A three-state model of the dipole moment μ_z of HSiAs, bounded by hand

HSiAs is linear, in the order H–Si–As along z. It has Si–H = 1.49 Å and Si–As = 2.06 Å. Take the Coulomb Hamiltonian Ĥ of 8 electrons (40 more are frozen) in 8 orbitals: 11σ² 12σ² 5π⁴ of Hartree–Fock (RHF) in cc-pVDZ, and the 4 virtual combinations closest to the STO-3G space. A is the dipole moment μ_z, Σqz over all charges q, about the centre of nuclear charge (in D).

Keep only the RHF determinant Φ and the normalized parts 5π² → 6π² of ĤΦ and 5π → 6π of AΦ. In that order, rounding defines a finite model. With rows separated by semicolons, the energy above Φ's, in 0.01 Eh, is
H = [0, 17, 0; 17, 70, 8; 0, 8, 42],
and A = −2.471 + 0.1B, with
B = [0, 0, 87; 0, 38, 105; 87, 105, 19].
Enclose ⟨B⟩ in the lowest eigenvector ψ of H, whose eigenvalue is E₀. Bounds are rounded outwards.

The bounds on s² and 2sΔ, and the second proof's energy U, are rounded up before they are used. Widths and the percentage come from the printed numbers.

Without its first row and column, H has Gershgorin discs that start at 70 − 8 = 62 and 42 − 8 = 34. By interlacing, its second eigenvalue is at least β = 34. The discs of B give −173 ≤ B ≤ 211. A trial vector with mean energy U and variance σ² is within an angle of ψ whose sine s obeys s² ≤ σ²/(σ² + (β − U)²). If B has mean b and variance Δ² in it, splitting ψ along and across it gives b − 2sΔ − s²(b + 173) ≤ ⟨B⟩ ≤ b + 2sΔ + s²(211 − b).

Φ itself has U = b = 0, σ² = 17² = 289 and Δ² = 87² = 7569. So s² ≤ 289/(289 + 34²) ≈ 0.200, 2sΔ ≤ 77.9, and ⟨B⟩ lies in [−113, 121].

First-order perturbation theory gives (1, −17/70, 0/42), and 20 times that rounds to v = (20, −5, 0). Then v·v = 425, Hv = (−85, −10, −40) and Bv = (0, −190, 1215), so U = −1650/425 ≈ −3.88235, σ² = 8925/425 − U² ≈ 5.9273, b = 950/425 ≈ 2.235 and Δ² = 1512325/425 − b² ≈ 3553. So s² ≤ 5.9273/(5.9273 + 37.882²) ≈ 0.00412, 2sΔ ≤ 7.66, and ⟨B⟩ lies in [−7, 11].

Correcting each entry but the first by its residual over H_ii − U gives (20, −5 + 29.4/73.9, 40/45.9), and 5 times that rounds to v = (100, −23, 4). Then v·v = 10545, Hv = (−391, 122, −16) and Bv = (348, −454, 6361), so U = −41970/10545 ≈ −3.9800853, σ² = 168021/10545 − U² ≈ 0.092633, b = 70686/10545 ≈ 6.703 and Δ² = 40789541/10545 − b² ≈ 3823. So s² ≤ 0.092633/(0.092633 + 37.98²) ≈ 6.43×10⁻⁵, 2sΔ ≤ 0.992, and ⟨B⟩ lies in [5.6, 7.8].

Correcting each entry but the first by its residual over H_ii − U gives (100, −23 − 30.5/74, 4 + 0.1/46), and 5 times that rounds to v = (500, −117, 20). Then v·v = 264089, Hv = (−1989, 470, −96) and Bv = (1740, −2346, 31595), so U = −1051410/264089 ≈ −3.98127147, σ² = 4186237/264089 − U² ≈ 0.0010919, b = 1776382/264089 ≈ 6.726 and Δ² = 1006775341/264089 − b² ≈ 3767. So s² ≤ 0.0010919/(0.0010919 + 37.981²) ≈ 7.57×10⁻⁷, 2sΔ ≤ 0.107, and ⟨B⟩ lies in [6.61, 6.84].

A second proof needs no gap. If H + λB − L is positive, its mean in ψ gives λ⟨B⟩ ≥ L − E₀ ≥ L − U, with U = −3.98127 from the last v. Each L is just under the lowest eigenvalue of H + λB, found numerically, at the best of 12 round λ of each sign. For λ = 0.001 and L = −3.97457 that matrix is [3.97457, 17, 0.087; 17, 74.01257, 8.105; 0.087, 8.105, 45.99357]. Eliminating from the last row up, exactly but shown rounded, leaves [3.974405, 16.984669; 16.984669, 72.584305], and finally 3.974405 − 16.984669²/72.584305 ≈ 7×10⁻⁶. All pivots are positive, so ⟨B⟩ ≥ (−3.97457 + 3.98127)/0.001 = 6.7.

For λ = −0.001 and L = −3.9882 that matrix is [3.9882, 17, −0.087; 17, 73.9502, 7.895; −0.087, 7.895, 45.9692]. Eliminating from the last row up, exactly but shown rounded, leaves [3.988035, 17.014942; 17.014942, 72.59427], and finally 3.988035 − 17.014942²/72.59427 ≈ 4×10⁻⁶. All pivots are positive, so ⟨B⟩ ≤ (−3.9882 + 3.98127)/(−0.001) = 6.93.

The two intervals are about equally wide. Together they put ⟨B⟩ in [6.7, 6.84], and this model's ⟨A⟩ in [−1.801, −1.787] D. Diagonalization (uncertified) gives E₀ = −3.98130, a second eigenvalue of 40.3 against β = 34, and ⟨B⟩ = 6.816, of whose size the width is 2.1%. With all ¹A₁ states of these orbitals, ⟨A⟩ would be −1.76; the bounds cover neither the truncation nor the rounding.